Certifying the spin gap of an acyclic C₁₄H₁₆ hydrocarbon in the Hubbard model

The molecule is C₁₄H₁₆, with the SMILES C=CC(=C)C(C=C)=C(C=C)C(=C)C=C. Its 14 carbons, numbered in that order, have one π orbital each, and the 13 bonds are 1–2–3–4, 5–6–7, 8–9–10, 11–12, 13–14, 3–5, 5–8, 8–11 and 11–13. The Hamiltonian is H = −t Σ hᵢⱼ + U Σ nᵢ↑nᵢ↓, where hᵢⱼ = Σσ (c†ᵢσ cⱼσ + h.c.) hops along a bond. Here t = 1 and U = 1.5, so energies are in units of t.

For 14 π electrons in this finite lattice model, E(M) is the lowest energy with Sᶻ = M, that is, with total spin at least M. Is the ground state a singlet, and by what margin?

Bounds are rounded outwards (lower ones down, upper ones up). Gaps and percentages come from the rounded numbers.

The Hückel levels are ±2.295, ±1.823, ±1.380, ±1.207, ±0.720, ±0.665 and ±0.300, so 14 free electrons close a shell below a gap of 0.600. Atom by atom, the frontier orbitals are (0.14, 0.04, −0.13, −0.43, 0.35, −0.11, −0.38, 0.35, −0.11, −0.38, −0.13, −0.43, 0.04, 0.14) at −0.300 and (0.14, −0.04, −0.13, 0.43, −0.35, −0.11, 0.38, 0.35, 0.11, −0.38, 0.13, −0.43, 0.04, −0.14) at 0.300. Atoms 1, 3, 6, 8, 10, 12 and 13 form one sublattice, against seven in the other, so Lieb's theorem gives S = 0, but not the size of the gap.

Free electrons have −16.78 at M = 0 and −16.18 at M = 1. With the interaction, matrix-product states of bond dimension 200 give E(0) ≤ −12.258 and E(1) ≤ −11.818.

The trial states suggest Δ = E(1) − E(0) ≈ 0.440, but a positive lower bound on Δ needs a lower bound on E(1) above −12.258. We minimize ⟨H⟩ over moments for which ⟨A†B⟩ is a positive semidefinite matrix, and verify the dual solution in interval arithmetic. The sector enters as ⟨A†Z⟩ = 0 for Z = Σnᵢ − 14 and, for M = 1, the total Sᶻ − 1. Moments are averaged over particle–hole conjugation and the twofold symmetry of H. Rung 0 draws A and B from 1, cᵢσ, nᵢ, nᵢ↑nᵢ↓, cᵢ↑cᵢ↓ and the spins Sᵢ, and each later rung adds a family, all together with adjoints, spin-rotated images and i ↔ j.

rung | added | moments | seconds | E(0) ≥ | E(1) ≥ | Δ ≥ | Δ ≤
0 | – | 231 and 399 | 0.3 | −16.778 | −16.178 | −3.920 | 4.960
1 | nᵢ↓cᵢ↑ on the 14 atoms | 301 and 539 | 0.5 | −12.621 | −12.259 | −0.001 | 0.803
2 | Sᶻᵢcⱼ↑ + S⁻ᵢcⱼ↓ on the 13 bonds | 533 and 1021 | 1.9 | −12.408 | −12.002 | 0.256 | 0.590
3 | Sᶻᵢcₖ↑ + S⁻ᵢcₖ↓ on the 16 pairs i, k two bonds apart | 1021 and 2025 | 10 | −12.333 | −11.950 | 0.308 | 0.515
4 | c†ⱼ↓cᵢ↑cᵢ↓ on the 13 bonds | 1521 and 3067 | 30 | −12.329 | −11.934 | 0.324 | 0.511
5 | nᵢcⱼ↑ on the 13 bonds | 2129 and 4341 | 76 | −12.297 | −11.882 | 0.376 | 0.479

Rung 2 is the first to prove Δ > 0 at these digits, and the last bracket is 23% as wide as the expected gap. So the ground state is a singlet, and these bounds put every other spin at least 0.376 higher. The differences of each rung's two lower bounds, 0.362, 0.406, 0.383, 0.395 and 0.415 from rung 1 on, are only estimates. At rung 3, a rotation-invariant mixture with only ⟨S²⟩ ≥ 2 has 1021 moments and gives E(1) ≥ −12.332, a loss of 0.382.

Some uncertified moments at rung 5, beside the symmetry-averaged trial states', are:

moment | M = 0, optimum | M = 0, trial | M = 1, optimum | M = 1, trial
⟨Sᶻ₁⟩ | 0.000 | 0.000 | 0.018 | −0.0002
⟨Sᶻ₂⟩ | 0.000 | 0.000 | 0.008 | 0.007
⟨Sᶻ₃⟩ | 0.000 | 0.000 | −0.006 | −0.017
⟨Sᶻ₄⟩ | 0.000 | 0.000 | 0.213 | 0.223
⟨Sᶻ₅⟩ | 0.000 | 0.000 | 0.120 | 0.135
⟨Sᶻ₆⟩ | 0.000 | 0.000 | −0.017 | −0.025
⟨Sᶻ₇⟩ | 0.000 | 0.000 | 0.163 | 0.176
⟨h₁₂⟩ | 1.712 | 1.719 | 1.666 | 1.704
⟨h₂₃⟩ | 0.802 | 0.791 | 0.844 | 0.808
⟨h₃₄⟩ | 1.505 | 1.533 | 1.279 | 1.301
⟨h₃₅⟩ | 0.831 | 0.805 | 0.998 | 1.014
⟨h₅₆⟩ | 0.893 | 0.879 | 1.042 | 1.054
⟨h₅₈⟩ | 1.240 | 1.273 | 0.810 | 0.749
⟨h₆₇⟩ | 1.654 | 1.669 | 1.492 | 1.495

For other values of U the first rungs give these lower bounds on Δ.

U | E(0) ≤ | E(1) ≤ | difference | rung 1 | rung 2 | rung 3
1 | −13.604 | −13.119 | 0.485 | 0.234 | 0.378 | 0.410
2 | −11.064 | −10.662 | 0.402 | −0.220 | 0.143 | 0.215
4 | −7.590 | −7.306 | 0.284 | −0.793 | −0.185 | −0.011
8 | −4.349 | −4.185 | 0.164 | −0.941 | −0.333 | −0.068
16 | −2.266 | −2.181 | 0.085 | −0.653 | −0.238 | −0.026